Bounds on ground-state properties from bounds on energies

Example 1: Ar₂²⁺ at 2.80 Å (singlet), in def2-SVP

Ar₂²⁺, with its nuclei 2.80 Å apart along z. Its nuclei are fixed at these points, in Å:
Ar1 0 0 −1.4
Ar2 0 0 1.4
We keep 14 electrons in 26 localized RHF/def2-SVP orbitals, and freeze 20 core electrons. Filled in Hartree–Fock: 1 = s(Ar1), 2 = px(Ar1), 3 = py(Ar1), 4 = σ(Ar1–Ar2), 5 = s(Ar2), 6 = px(Ar2), 7 = py(Ar2). Empty: 8 = σ*(Ar1–Ar2). Outer (empty, and beyond the valence shells): 9–17 = s, px, py, pz, dxy, dyz, dz², dxz, dx²−y² on Ar1; 18–26 = s, px, py, pz, dxy, dyz, dz², dxz, dx²−y² on Ar2.

H is the Hamiltonian in these orbitals, defined by its integrals rounded to doubles, and E₀ is its lowest singlet energy, in this finite basis and not the continuum. Energies are in millihartree, measured from the Hartree–Fock energy, rounded to −1051.83949 hartree. Hartree–Fock means the solution that our iterations reach, which need not be the lowest. Bounds are proved, rounding errors included, and other numbers are only computed. The bounds are rounded outwards, and the windows between them come from the printed numbers. A solve can stop short of its optimum, usually by under 0.1 millihartree, so two solves of the same program can differ slightly.

A lower bound L comes from a semidefinite program that writes H − L as a sum of squares, plus terms that vanish at this electron number and spin. The P, Q and G conditions supply the squares O†O in which O is a sum of terms a_p a_q (P), of terms a†_p a†_q (Q), or of terms a†_p a_q and a constant (G). The T2′ condition supplies (C + u)†(C + u) + (C + v)(C + v)†, whose three-body parts cancel. Here C is a sum of cubic terms a†_p a_q a_r, and u and v are sums of single annihilators. We use the doublet part of T2′, in which C has spin ½ and is a sum of terms E_pq a_r, where E_pq = a†_p↑ a_q↑ + a†_p↓ a_q↓. The dual program minimizes the energy over one- and two-electron density matrices that give the vanishing terms a zero mean and no allowed square a negative one. No real state need have these relaxed density matrices.

An upper bound comes from a trial state, for which we try two or more choices of orbitals and starting point, suggested by a rough solve with T2′, and keep the most promising. Apart from the bound, we compute the state's second-order perturbation correction, from a random sample of its terms if there are too many to sum. After the rough solve, each solve starts near the trial state's density matrices or from an earlier solution, so a relaxed value that hardly affects the lower bound can stay too close to the trial state's.

A selected-CI trial state of about 1 million determinants in natural orbitals gives E₀ ≤ −404.35, and second-order perturbation theory would lower its energy by 3.8. P, Q and G give E₀ ≥ −545.69, so the window between the bounds is 141.34 wide. Adding T2′ gives E₀ ≥ −427.14, a window of 22.79.

To bound the mean of an observable A, let E(λ) be the lowest singlet energy of H + λ(A − m), where m is the trial state's mean, rounded. Every lowest singlet of H has E(λ) ≤ E₀ + λ(⟨A⟩ − m), and E₀ ≤ U = −404.35. So a lower bound L on E(λ) gives ⟨A⟩ ≥ m − (U − L)/λ if λ > 0, and ⟨A⟩ ≤ m + (U − L)/|λ| if λ < 0.

If the window is W at λ = 0 and L falls by χλ²/2, the best |λ| is √(2W/χ), which bounds ⟨A⟩ to within √(2Wχ). We estimate χ as 2σ²/Δ, where σ² is the squared norm of (A − m)ψ and Δ is its mean excitation energy, both within the determinants of the trial state ψ. Each solve also gives the relaxed mean of A, and so that of H itself, which is L − λ(relaxed mean of A − m). At the best λ this equals U. So we raise |λ| if it lies below U, and lower |λ| if it lies above. For each sign we stop when it is near U, when the relaxed mean of A is nearly at the end of its range, or after four tries.

Observable 1 is the net charge of Ar2, from intrinsic atomic orbitals (built on a minimal ANO-RCC basis), with any outer orbital counted on its own atom. Its mean is 1.000 in Hartree–Fock and m = 1.000 in the trial state. The relaxed density matrices give 1.000 with P, Q and G, and 1.000 with T2′. Here σ² = 0.020 and Δ = 650, so χ ≈ 6.2×10⁻⁵.

With P, Q and G, W ≈ 140, so we start at |λ| = 2100 and expect ±0.13.
λ | relaxed mean of A | E(λ) ≥ | ⟨A⟩ | relaxed mean of H − U
2100 | −1.294 | −2892.09 | ≥ m − 2487.74/2100 ≥ −0.185 | 2330
430 | 0.322 | −674.99 | ≥ m − 270.64/430 ≥ 0.370 | 21
−2100 | 3.294 | −2892.10 | ≤ m + 2487.75/2100 ≤ 2.185 | 2330
−430 | 1.678 | −674.99 | ≤ m + 270.64/430 ≤ 1.630 | 21
So 0.370 ≤ ⟨A⟩ ≤ 1.630.

With T2′, W ≈ 23, so we start at |λ| = 860 and expect ±0.053.
λ | relaxed mean of A | E(λ) ≥ | ⟨A⟩ | relaxed mean of H − U
860 | −0.011 | −970.06 | ≥ m − 565.71/860 ≥ 0.342 | 304
200 | 0.741 | −448.01 | ≥ m − 43.66/200 ≥ 0.781 | 8
170 | 0.790 | −441.01 | ≥ m − 36.66/170 ≥ 0.784 | −1
−860 | 2.011 | −970.11 | ≤ m + 565.76/860 ≤ 1.658 | 304
−200 | 1.259 | −448.01 | ≤ m + 43.66/200 ≤ 1.219 | 8
−170 | 1.209 | −441.00 | ≤ m + 36.65/170 ≤ 1.216 | −1
So 0.784 ≤ ⟨A⟩ ≤ 1.216.

Observable 2 is the occupation of σ(Ar1–Ar2). Its mean is 2.000 in Hartree–Fock and m = 1.615 in the trial state. The relaxed density matrices give 1.796 with P, Q and G, and 1.803 with T2′. Here σ² = 0.25 and Δ = 670, so χ ≈ 7.5×10⁻⁴.

With P, Q and G, W ≈ 140, so we start at |λ| = 610 and expect ±0.46.
λ | relaxed mean of A | E(λ) ≥ | ⟨A⟩ | relaxed mean of H − U
610 | 0.091 | −1224.02 | ≥ m − 819.67/610 ≥ 0.271 | 110
440 | 0.153 | −969.42 | ≥ m − 565.07/440 ≥ 0.330 | 78
340 | 0.235 | −826.90 | ≥ m − 422.55/340 ≥ 0.372 | 47
290 | 0.303 | −759.48 | ≥ m − 355.13/290 ≥ 0.390 | 25
−610 | 1.977 | −753.54 | ≤ m + 349.19/610 ≤ 2.188 | −128
−2200 | 1.990 | −1343.07 | ≤ m + 938.72/2200 ≤ 2.042 | −114
−5300 | 1.995 | −2516.18 | ≤ m + 2111.83/5300 ≤ 2.014 | −98
−9800 | 1.998 | −4234.81 | ≤ m + 3830.46/9800 ≤ 2.006 | −77
So 0.390 ≤ ⟨A⟩ ≤ 2.006. The upper end is no news, as A ≤ 2 in any state.

With T2′, W ≈ 23, so we start at |λ| = 250 and expect ±0.19.
λ | relaxed mean of A | E(λ) ≥ | ⟨A⟩ | relaxed mean of H − U
250 | 0.332 | −615.04 | ≥ m − 210.69/250 ≥ 0.772 | 110
95 | 0.953 | −455.44 | ≥ m − 51.09/95 ≥ 1.077 | 12
76 | 1.071 | −444.01 | ≥ m − 39.66/76 ≥ 1.093 | 2
−250 | 1.969 | −511.13 | ≤ m + 106.78/250 ≤ 2.043 | −18
−610 | 1.978 | −640.43 | ≤ m + 236.08/610 ≤ 2.003 | −15
−1100 | 1.984 | −819.97 | ≤ m + 415.62/1100 ≤ 1.993 | −10
−1500 | 1.988 | −968.39 | ≤ m + 564.04/1500 ≤ 1.992 | −5
So 1.093 ≤ ⟨A⟩ ≤ 1.992.

Observable 3 is the number of electrons in the orbitals that Hartree–Fock leaves empty. Its mean is 0.000 in Hartree–Fock and m = 1.516 in the trial state. The relaxed density matrices give 1.758 with P, Q and G, and 1.769 with T2′. Here σ² = 0.48 and Δ = 1900, so χ ≈ 5.1×10⁻⁴.

With P, Q and G, W ≈ 140, so we start at |λ| = 740 and expect ±0.38.
λ | relaxed mean of A | E(λ) ≥ | ⟨A⟩ | relaxed mean of H − U
740 | 0.141 | −1394.30 | ≥ m − 989.95/740 ≥ 0.178 | 28
−740 | 2.789 | −1182.39 | ≤ m + 778.04/740 ≤ 2.568 | 164
−480 | 2.426 | −906.90 | ≤ m + 502.55/480 ≤ 2.563 | −66
−580 | 2.524 | −1002.59 | ≤ m + 598.24/580 ≤ 2.548 | −14
So 0.178 ≤ ⟨A⟩ ≤ 2.548.

With T2′, W ≈ 23, so we start at |λ| = 300 and expect ±0.15.
λ | relaxed mean of A | E(λ) ≥ | ⟨A⟩ | relaxed mean of H − U
300 | 0.233 | −743.35 | ≥ m − 339.00/300 ≥ 0.386 | 46
160 | 0.358 | −571.17 | ≥ m − 166.82/160 ≥ 0.473 | 18
120 | 0.424 | −526.05 | ≥ m − 121.70/120 ≥ 0.501 | 9
100 | 0.463 | −504.57 | ≥ m − 100.22/100 ≥ 0.513 | 5
−300 | 2.221 | −621.43 | ≤ m + 217.08/300 ≤ 2.240 | −6
−350 | 2.241 | −657.15 | ≤ m + 252.80/350 ≤ 2.239 | 1
So 0.513 ≤ ⟨A⟩ ≤ 2.239.

Observable 4 is the probability n↑n↓ that σ*(Ar1–Ar2) holds two electrons. Its mean is 0.000 in Hartree–Fock and m = 0.360 in the trial state. The relaxed density matrices give 0.669 with P, Q and G, and 0.748 with T2′. Here σ² = 0.23 and Δ = 550, so χ ≈ 8.4×10⁻⁴.

With P, Q and G, W ≈ 140, so we start at |λ| = 580 and expect ±0.48.
λ | relaxed mean of A | E(λ) ≥ | ⟨A⟩ | relaxed mean of H − U
580 | 0.001 | −722.51 | ≥ m − 318.16/580 ≥ −0.189 | −110
−580 | 0.982 | −893.12 | ≤ m + 488.77/580 ≤ 1.203 | −128
−2100 | 0.991 | −1847.76 | ≤ m + 1443.41/2100 ≤ 1.048 | −118
−5600 | 0.996 | −4066.87 | ≤ m + 3662.52/5600 ≤ 1.015 | −101
−11000 | 0.998 | −7506.06 | ≤ m + 7101.71/11000 ≤ 1.006 | −84
So −0.189 ≤ ⟨A⟩ ≤ 1.006. The lower end is no news, as A ≥ 0 in any state. The upper end is no news, as A ≤ 1 in any state.

With T2′, W ≈ 23, so we start at |λ| = 230 and expect ±0.20.
λ | relaxed mean of A | E(λ) ≥ | ⟨A⟩ | relaxed mean of H − U
230 | 0.044 | −467.62 | ≥ m − 63.27/230 ≥ 0.084 | 9
190 | 0.073 | −455.47 | ≥ m − 51.12/190 ≥ 0.090 | 3
−230 | 0.970 | −562.60 | ≤ m + 158.25/230 ≤ 1.049 | −18
−540 | 0.978 | −753.01 | ≤ m + 348.66/540 ≤ 1.006 | −15
−990 | 0.983 | −1032.32 | ≤ m + 627.97/990 ≤ 0.995 | −11
−1400 | 0.987 | −1288.61 | ≤ m + 884.26/1400 ≤ 0.992 | −6
So 0.090 ≤ ⟨A⟩ ≤ 0.992.

Observable 5 is the bond order, half the occupation of σ(Ar1–Ar2) minus half that of σ*(Ar1–Ar2). Its mean is 1.000 in Hartree–Fock and m = 0.132 in the trial state. The relaxed density matrices give 0.148 with P, Q and G, and 0.113 with T2′. Here σ² = 0.23 and Δ = 540, so χ ≈ 8.5×10⁻⁴.

With P, Q and G, W ≈ 140, so we start at |λ| = 570 and expect ±0.49.
λ | relaxed mean of A | E(λ) ≥ | ⟨A⟩ | relaxed mean of H − U
570 | −0.879 | −891.48 | ≥ m − 487.13/570 ≥ −0.723 | 89
430 | −0.806 | −754.39 | ≥ m − 350.04/430 ≥ −0.683 | 53
360 | −0.737 | −690.87 | ≥ m − 286.52/360 ≥ −0.664 | 26
−570 | 0.923 | −888.35 | ≤ m + 484.00/570 ≤ 0.982 | −33
−660 | 0.935 | −960.11 | ≤ m + 555.76/660 ≤ 0.975 | −26
So −0.664 ≤ ⟨A⟩ ≤ 0.975.

With T2′, W ≈ 23, so we start at |λ| = 230 and expect ±0.20.
λ | relaxed mean of A | E(λ) ≥ | ⟨A⟩ | relaxed mean of H − U
230 | −0.564 | −481.51 | ≥ m − 77.16/230 ≥ −0.204 | 83
99 | −0.016 | −437.93 | ≥ m − 33.58/99 ≥ −0.208 | −19
160 | −0.100 | −448.90 | ≥ m − 44.55/160 ≥ −0.147 | −7
170 | −0.151 | −451.33 | ≥ m − 46.98/170 ≥ −0.145 | 1
−230 | 0.840 | −540.78 | ≤ m + 136.43/230 ≤ 0.726 | 26
−150 | 0.762 | −486.90 | ≤ m + 82.55/150 ≤ 0.683 | 12
−120 | 0.710 | −468.70 | ≤ m + 64.35/120 ≤ 0.669 | 5
So −0.145 ≤ ⟨A⟩ ≤ 0.669.

Observable 6 is the kinetic energy of the electrons that aren't frozen, in hartree. Its mean is 47.377 in Hartree–Fock and m = 48.151 in the trial state. The relaxed density matrices give 48.183 with P, Q and G, and 48.176 with T2′. Here σ² = 130 and Δ = 2000, so χ ≈ 0.13.

With P, Q and G, W ≈ 140, so we start at |λ| = 46 and expect ±6.0.
λ | relaxed mean of A | E(λ) ≥ | ⟨A⟩ | relaxed mean of H − U
46 | 42.048 | −688.50 | ≥ m − 284.15/46 ≥ 41.973 | −3
−46 | 55.020 | −701.95 | ≤ m + 297.60/46 ≤ 54.621 | 18
So 41.973 ≤ ⟨A⟩ ≤ 54.621.

With T2′, W ≈ 23, so we start at |λ| = 19 and expect ±2.4.
λ | relaxed mean of A | E(λ) ≥ | ⟨A⟩ | relaxed mean of H − U
19 | 45.508 | −452.19 | ≥ m − 47.84/19 ≥ 45.633 | 2
−19 | 50.958 | −453.85 | ≤ m + 49.50/19 ≤ 50.757 | 4
So 45.633 ≤ ⟨A⟩ ≤ 50.757.

Example 2: ClO⁻ at 1.90 Å (singlet), in def2-SVP

The definitions and methods carry over from above, with every symbol now referring to this example.

ClO⁻, with its nuclei 1.90 Å apart along z. Its nuclei are fixed at these points, in Å:
Cl 0 0 −0.608
O 0 0 1.292
We keep 14 electrons in 26 localized RHF/def2-SVP orbitals, and freeze 12 core electrons. Filled in Hartree–Fock: 1 = s(Cl), 2 = px(Cl), 3 = py(Cl), 4 = σ(Cl–O), 5 = s(O), 6 = px(O), 7 = py(O). Empty: 8 = σ*(Cl–O). Outer (empty, and beyond the valence shells): 9–17 = s, px, py, pz, dxy, dyz, dz², dxz, dx²−y² on Cl; 18–26 = s, px, py, pz, dxy, dyz, dz², dxz, dx²−y² on O.

Energies are in millihartree, measured from the Hartree–Fock energy, rounded to −534.04601 hartree.

A selected-CI trial state of about 500,000 determinants in localized orbitals gives E₀ ≤ −336.66, and second-order perturbation theory would lower its energy by 1.6. P, Q and G give E₀ ≥ −438.47, so the window between the bounds is 101.81 wide. Adding T2′ gives E₀ ≥ −341.19, a window of 4.53.

Every lowest singlet of H has E(λ) ≤ E₀ + λ(⟨A⟩ − m), and E₀ ≤ U = −336.66.

Observable 1 is the product S·S′ of the spins in the orbitals (σ(Cl–O) ± σ*(Cl–O))/√2, which lie mostly at the bond's two ends. Its mean is −0.375 in Hartree–Fock and m = −0.457 in the trial state. The relaxed density matrices give −0.437 with P, Q and G, and −0.454 with T2′. Here σ² = 0.13 and Δ = 1300, so χ ≈ 2.0×10⁻⁴.

With P, Q and G, W ≈ 100, so we start at |λ| = 1000 and expect ±0.20.
λ | relaxed mean of A | E(λ) ≥ | ⟨A⟩ | relaxed mean of H − U
1000 | −0.658 | −567.81 | ≥ m − 231.15/1000 ≥ −0.689 | −30
1200 | −0.672 | −609.40 | ≥ m − 272.74/1200 ≥ −0.685 | −15
−1000 | 0.063 | −862.01 | ≤ m + 525.35/1000 ≤ 0.069 | −5
So −0.685 ≤ ⟨A⟩ ≤ 0.069.

With T2′, W ≈ 4.5, so we start at |λ| = 210 and expect ±0.042.
λ | relaxed mean of A | E(λ) ≥ | ⟨A⟩ | relaxed mean of H − U
210 | −0.512 | −347.04 | ≥ m − 10.38/210 ≥ −0.507 | 1.2
180 | −0.505 | −345.49 | ≥ m − 8.83/180 ≥ −0.507 | −0.2
−210 | −0.152 | −355.45 | ≤ m + 18.79/210 ≤ −0.367 | 45.3
−56 | −0.434 | −341.90 | ≤ m + 5.24/56 ≤ −0.363 | −4.0
−100 | −0.415 | −343.31 | ≤ m + 6.65/100 ≤ −0.390 | −2.4
−120 | −0.405 | −344.24 | ≤ m + 7.58/120 ≤ −0.393 | −1.3
So −0.507 ≤ ⟨A⟩ ≤ −0.393.

Observable 2 is the net charge of Cl, from intrinsic atomic orbitals (built on a minimal ANO-RCC basis), with any outer orbital counted on its own atom. Its mean is −0.362 in Hartree–Fock and m = −0.255 in the trial state. The relaxed density matrices give −0.268 with P, Q and G, and −0.255 with T2′. Here σ² = 0.34 and Δ = 600, so χ ≈ 0.0011.

With P, Q and G, W ≈ 100, so we start at |λ| = 430 and expect ±0.47.
λ | relaxed mean of A | E(λ) ≥ | ⟨A⟩ | relaxed mean of H − U
430 | −0.811 | −572.05 | ≥ m − 235.39/430 ≥ −0.803 | 4
−430 | 0.345 | −566.03 | ≤ m + 229.37/430 ≤ 0.279 | 29
−370 | 0.260 | −532.60 | ≤ m + 195.94/370 ≤ 0.275 | −5
So −0.803 ≤ ⟨A⟩ ≤ 0.275.

With T2′, W ≈ 4.5, so we start at |λ| = 90 and expect ±0.099.
λ | relaxed mean of A | E(λ) ≥ | ⟨A⟩ | relaxed mean of H − U
90 | −0.396 | −347.47 | ≥ m − 10.81/90 ≥ −0.376 | 1.9
74 | −0.370 | −345.42 | ≥ m − 8.76/74 ≥ −0.374 | −0.2
−90 | −0.121 | −347.28 | ≤ m + 10.62/90 ≤ −0.137 | 1.4
−77 | −0.140 | −345.66 | ≤ m + 9.00/77 ≤ −0.138 | −0.1
So −0.374 ≤ ⟨A⟩ ≤ −0.138.

Observable 3 is the number of electrons in the outer orbitals. Its mean is 0.000 in Hartree–Fock and m = 0.166 in the trial state. The relaxed density matrices give 0.239 with P, Q and G, and 0.174 with T2′. Here σ² = 0.30 and Δ = 3300, so χ ≈ 1.8×10⁻⁴.

With P, Q and G, W ≈ 100, so we start at |λ| = 1100 and expect ±0.19.
λ | relaxed mean of A | E(λ) ≥ | ⟨A⟩ | relaxed mean of H − U
1100 | 0.082 | −468.58 | ≥ m − 131.92/1100 ≥ 0.046 | −40
1400 | 0.068 | −495.99 | ≥ m − 159.33/1400 ≥ 0.052 | −22
−1100 | 6.122 | −2229.41 | ≤ m + 1892.75/1100 ≤ 1.887 | 4659
−130 | 0.291 | −451.22 | ≤ m + 114.56/130 ≤ 1.048 | −98
−350 | 0.435 | −492.79 | ≤ m + 156.13/350 ≤ 0.613 | −62
−440 | 0.543 | −521.51 | ≤ m + 184.85/440 ≤ 0.587 | −19
So 0.052 ≤ ⟨A⟩ ≤ 0.587.

With T2′, W ≈ 4.5, so we start at |λ| = 220 and expect ±0.040.
λ | relaxed mean of A | E(λ) ≥ | ⟨A⟩ | relaxed mean of H − U
220 | 0.134 | −344.09 | ≥ m − 7.43/220 ≥ 0.132 | −0.4
−220 | 0.238 | −349.42 | ≤ m + 12.76/220 ≤ 0.224 | 3.1
−160 | 0.217 | −345.73 | ≤ m + 9.07/160 ≤ 0.223 | −0.9
So 0.132 ≤ ⟨A⟩ ≤ 0.223.

Observable 4 is the probability n↑n↓ that σ(Cl–O) holds two electrons. Its mean is 1.000 in Hartree–Fock and m = 0.934 in the trial state. The relaxed density matrices give 0.932 with P, Q and G, and 0.932 with T2′. Here σ² = 0.061 and Δ = 1700, so χ ≈ 7.2×10⁻⁵.

With P, Q and G, W ≈ 100, so we start at |λ| = 1700 and expect ±0.12.
λ | relaxed mean of A | E(λ) ≥ | ⟨A⟩ | relaxed mean of H − U
1700 | 0.011 | −1681.69 | ≥ m − 1345.03/1700 ≥ 0.142 | 224
890 | 0.028 | −939.30 | ≥ m − 602.64/890 ≥ 0.256 | 204
480 | 0.111 | −575.69 | ≥ m − 239.03/480 ≥ 0.436 | 156
290 | 0.639 | −464.99 | ≥ m − 128.33/290 ≥ 0.491 | −43
−1700 | 0.986 | −507.06 | ≤ m + 170.40/1700 ≤ 1.035 | −82
−4100 | 0.993 | −642.09 | ≤ m + 305.43/4100 ≤ 1.009 | −64
−7000 | 0.996 | −817.07 | ≤ m + 480.41/7000 ≤ 1.003 | −46
−10000 | 0.997 | −1003.88 | ≤ m + 667.22/10000 ≤ 1.001 | −37
So 0.491 ≤ ⟨A⟩ ≤ 1.001. The upper end is no news, as A ≤ 1 in any state.

With T2′, W ≈ 4.5, so we start at |λ| = 350 and expect ±0.025.
λ | relaxed mean of A | E(λ) ≥ | ⟨A⟩ | relaxed mean of H − U
350 | 0.623 | −371.56 | ≥ m − 34.90/350 ≥ 0.834 | 74.0
73 | 0.918 | −341.83 | ≥ m − 5.17/73 ≥ 0.863 | −4.0
140 | 0.896 | −343.57 | ≥ m − 6.91/140 ≥ 0.884 | −1.6
170 | 0.882 | −344.91 | ≥ m − 8.25/170 ≥ 0.885 | 0.6
−350 | 0.961 | −346.49 | ≤ m + 9.83/350 ≤ 0.963 | −0.4
So 0.885 ≤ ⟨A⟩ ≤ 0.963.

Observable 5 is the ionic weight, the sum of n↑n↓ over the orbitals (σ(Cl–O) ± σ*(Cl–O))/√2, which lie mostly at the bond's two ends. Its mean is 0.500 in Hartree–Fock and m = 0.378 in the trial state. The relaxed density matrices give 0.448 with P, Q and G, and 0.383 with T2′. Here σ² = 0.25 and Δ = 1200, so χ ≈ 4.2×10⁻⁴.

With P, Q and G, W ≈ 100, so we start at |λ| = 690 and expect ±0.29.
λ | relaxed mean of A | E(λ) ≥ | ⟨A⟩ | relaxed mean of H − U
690 | 0.118 | −550.85 | ≥ m − 214.19/690 ≥ 0.067 | −35
860 | 0.095 | −597.11 | ≥ m − 260.45/860 ≥ 0.075 | −17
−690 | 1.953 | −1332.55 | ≤ m + 995.89/690 ≤ 1.822 | 91
−480 | 1.942 | −1002.89 | ≤ m + 666.23/480 ≤ 1.766 | 84
−340 | 1.926 | −784.93 | ≤ m + 448.27/340 ≤ 1.697 | 78
−250 | 1.891 | −646.76 | ≤ m + 310.10/250 ≤ 1.619 | 68
So 0.075 ≤ ⟨A⟩ ≤ 1.619.

With T2′, W ≈ 4.5, so we start at |λ| = 150 and expect ±0.061.
λ | relaxed mean of A | E(λ) ≥ | ⟨A⟩ | relaxed mean of H − U
150 | 0.299 | −347.22 | ≥ m − 10.56/150 ≥ 0.307 | 1.3
130 | 0.308 | −345.74 | ≥ m − 9.08/130 ≥ 0.308 | 0.0
−150 | 1.547 | −373.42 | ≤ m + 36.76/150 ≤ 0.624 | 138.6
−22 | 0.401 | −341.50 | ≤ m + 4.84/22 ≤ 0.598 | −4.3
−54 | 0.437 | −342.78 | ≤ m + 6.12/54 ≤ 0.492 | −2.9
−68 | 0.460 | −343.78 | ≤ m + 7.12/68 ≤ 0.483 | −1.5
So 0.308 ≤ ⟨A⟩ ≤ 0.483.

Observable 6 is the bond order, half the occupation of σ(Cl–O) minus half that of σ*(Cl–O). Its mean is 1.000 in Hartree–Fock and m = 0.901 in the trial state. The relaxed density matrices give 0.823 with P, Q and G, and 0.894 with T2′. Here σ² = 0.13 and Δ = 1200, so χ ≈ 2.2×10⁻⁴.

With P, Q and G, W ≈ 100, so we start at |λ| = 950 and expect ±0.21.
λ | relaxed mean of A | E(λ) ≥ | ⟨A⟩ | relaxed mean of H − U
950 | −0.823 | −1467.72 | ≥ m − 1131.06/950 ≥ −0.290 | 507
350 | −0.139 | −616.56 | ≥ m − 279.90/350 ≥ 0.101 | 84
250 | 0.137 | −525.28 | ≥ m − 188.62/250 ≥ 0.146 | 2
−950 | 0.968 | −470.99 | ≤ m + 134.33/950 ≤ 1.043 | −71
−1800 | 0.980 | −534.18 | ≤ m + 197.52/1800 ≤ 1.011 | −55
−2700 | 0.986 | −608.46 | ≤ m + 271.80/2700 ≤ 1.002 | −42
−3600 | 0.989 | −686.52 | ≤ m + 349.86/3600 ≤ 0.999 | −33
So 0.146 ≤ ⟨A⟩ ≤ 0.999.

With T2′, W ≈ 4.5, so we start at |λ| = 200 and expect ±0.044.
λ | relaxed mean of A | E(λ) ≥ | ⟨A⟩ | relaxed mean of H − U
200 | 0.362 | −365.87 | ≥ m − 29.21/200 ≥ 0.754 | 78.6
40 | 0.874 | −341.86 | ≥ m − 5.20/40 ≥ 0.771 | −4.1
82 | 0.843 | −343.59 | ≥ m − 6.93/82 ≥ 0.816 | −2.2
98 | 0.827 | −344.66 | ≥ m − 8.00/98 ≥ 0.819 | −0.7
−200 | 0.939 | −345.12 | ≤ m + 8.46/200 ≤ 0.944 | −0.9
So 0.819 ≤ ⟨A⟩ ≤ 0.944.